A donor with 23 nuclei, in a field

An electron spin 1/2 has H = 50 Sᶻ + Σ A S·I (model values, MHz) with 1 × ³¹P (I = 1/2, A = 40), 4 × ²⁹Si (I = 1/2, A = 20), 6 × ²⁹Si (I = 1/2, A = 8) and 12 × ²⁹Si (I = 1/2, A = 3). Bound the lowest energy E at M = Sᶻ + Σ Iᶻ = −8, 0 and 8.

Bounds are rounded outwards (lower ones down, upper ones up), and the pieces' minima and the coefficients in Hψ/ψ are rounded down. Gains and percentages come from the printed bounds.

A star of bonds has no sign problem, so by Perron–Frobenius each group's total spin K is maximal in the lowest state, K = (1/2, 2, 3, 6). Give each a piece A S·K + βSᶻ − μm, with m = Sᶻ + Kᶻ. These sum to H − μM if Σβ = 50 + 3μ, and then E ≥ μM + the sum of their minima. Their lower Breit–Rabi levels are −A/4 − μm − ½√(A²(K+½)² + 2Aβm + β²), or AK/2 ± β/2 − μm in the stretched states m = ±(K+½). With μ = 0, β = (40, 10, 0, 0) gives E ≥ −38.285 − 33.285 − 16.000 − 10.500 = −98.07 at every M.

Barta's bound is E ≥ min Hψ/ψ for any ψ > 0, with the off-diagonal elements made negative. View a group as 2K qubits with n up, and take ψ = Π zⁿ. To the diagonal energy, flip-flops add −Σ|A|z(2K − n)/2 with the electron up, and −Σ|A|n/(2z) with it down.

M = −8. The basis state Sᶻ = −1/2, Kᶻ = (1/2, 1, −3, −6) gives E ≤ −(50 + 40×1/2 + 20×1 − 8×3 − 3×6)/2 = −24. With μ = −2.6 the minima are:
  A = 40, β = −1, at m = 0: −10 − ½√(40² + 1²) ≥ −30.007
  A = 20, β = 12.2, at m = −1/2: −5 − 1.3 − ½√(50² − 244 + 12.2²) ≥ −30.820
  A = 8, β = 15, at m = −3/2: −2 − 3.9 − ½√(28² − 360 + 15²) ≥ −18.638
  A = 3, β = 16, at m = −11/2: −0.75 − 14.3 − ½√(19.5² − 528 + 16²) ≥ −20.253
So E ≥ −30.007 − 30.820 − 18.638 − 20.253 + 20.8 = −78.918. With z = (1, 0.82, 0.22, 0.072), Hψ/ψ is at least:
  electron up, Σn = 3: −85.376 + 40n₁ + 18.2n₂ + 4.88n₃ + 1.608n₄, least at (0, 0, 0, 3): −80.552
  electron down, Σn = 4: 26 − 40n₁ − 22.196n₂ − 22.182n₃ − 22.334n₄, least at (1, 0, 0, 3): −81.002
So E ≥ −81.002 by Barta. Diagonalizing 41 states certifies [−53.378, −53.377], with ⟨Kᶻ⟩ ≈ (−0.01, −0.43, −1.95, −5.56).

M = 0. The basis state Sᶻ = −1/2, Kᶻ = (1/2, 2, 3, −5) gives E ≤ −(50 + 40×1/2 + 20×2 + 8×3 − 3×5)/2 = −59.5. With μ = −1.1 the minima are:
  A = 40, β = 18, at m = 0: −10 − ½√(40² + 18²) ≥ −31.932
  A = 20, β = 5.7, at m = 1/2: −5 + 0.55 − ½√(50² + 114 + 5.7²) ≥ −30.173
  A = 8, β = 8, at m = −1/2: −2 − 0.55 − ½√(28² − 64 + 8²) ≥ −16.550
  A = 3, β = 15, at m = −5/2: −0.75 − 2.75 − ½√(19.5² − 225 + 15²) ≥ −13.250
So E ≥ −31.932 − 30.173 − 16.550 − 13.250 = −91.905. With z = (1.3, 1.3, 1.3, 1.3), Hψ/ψ is at least:
  electron up, Σn = 11: −158.6 + 46n₁ + 23n₂ + 9.2n₃ + 3.45n₄, least at (0, 0, 0, 11): −120.65
  electron down, Σn = 12: 26 − 35.385n₁ − 17.693n₂ − 7.077n₃ − 2.654n₄, least at (1, 4, 6, 1): −125.273
So E ≥ −125.273 by Barta. Diagonalizing 140 states certifies [−69.96, −69.95], with ⟨Kᶻ⟩ ≈ (0.36, 1.42, 1.59, −3.02).

M = 8. The basis state Sᶻ = −1/2, Kᶻ = (1/2, 2, 3, 3) gives E ≤ −(50 + 40×1/2 + 20×2 + 8×3 + 3×3)/2 = −71.5. With μ = −0.3 the minima are:
  A = 40, β = 36.3, at m = 0: −10 − ½√(40² + 36.3²) ≥ −37.008
  A = 20, β = 6.2, at m = 3/2: −5 + 0.45 − ½√(50² + 372 + 6.2²) ≥ −31.525
  A = 8, β = 2.2, at m = 5/2: −2 + 0.75 − ½√(28² + 88 + 2.2²) ≥ −16.056
  A = 3, β = 4.4, at m = 7/2: −0.75 + 1.05 − ½√(19.5² + 92.4 + 4.4²) ≥ −10.791
So E ≥ −37.008 − 31.525 − 16.056 − 10.791 − 2.4 = −97.78. With z = (2.16, 2.72, 8.31, 23.8), Hψ/ψ is at least:
  electron up, Σn = 19: −805.84 + 63.2n₁ + 37.2n₂ + 37.24n₃ + 37.2n₄, least at (0, 4, 3, 12): −98.92
  electron down, Σn = 20: 26 − 29.26n₁ − 13.677n₂ − 4.482n₃ − 1.564n₄, least at (1, 4, 6, 9): −98.936
So E ≥ −98.936 by Barta. Diagonalizing 41 states certifies [−79.486, −79.485], with ⟨Kᶻ⟩ ≈ (0.45, 1.86, 2.73, 3.38).

Each bound's distance from the upper end of E's enclosure, relative to that end's gain below the basis state. The last two bounds optimize a log ψ that is quadratic in the n's:
M | gain | pieces | Barta | quadratic, lower | quadratic, upper
−8 | 29.377 | 87% | 94% | −53.70 (1.1%) | −53.375 (<0.01%)
0 | 10.45 | 210% | 529% | −72.69 (26%) | −69.82 (1.2%)
8 | 7.985 | 229% | 244% | −81.04 (19%) | −79.435 (0.63%)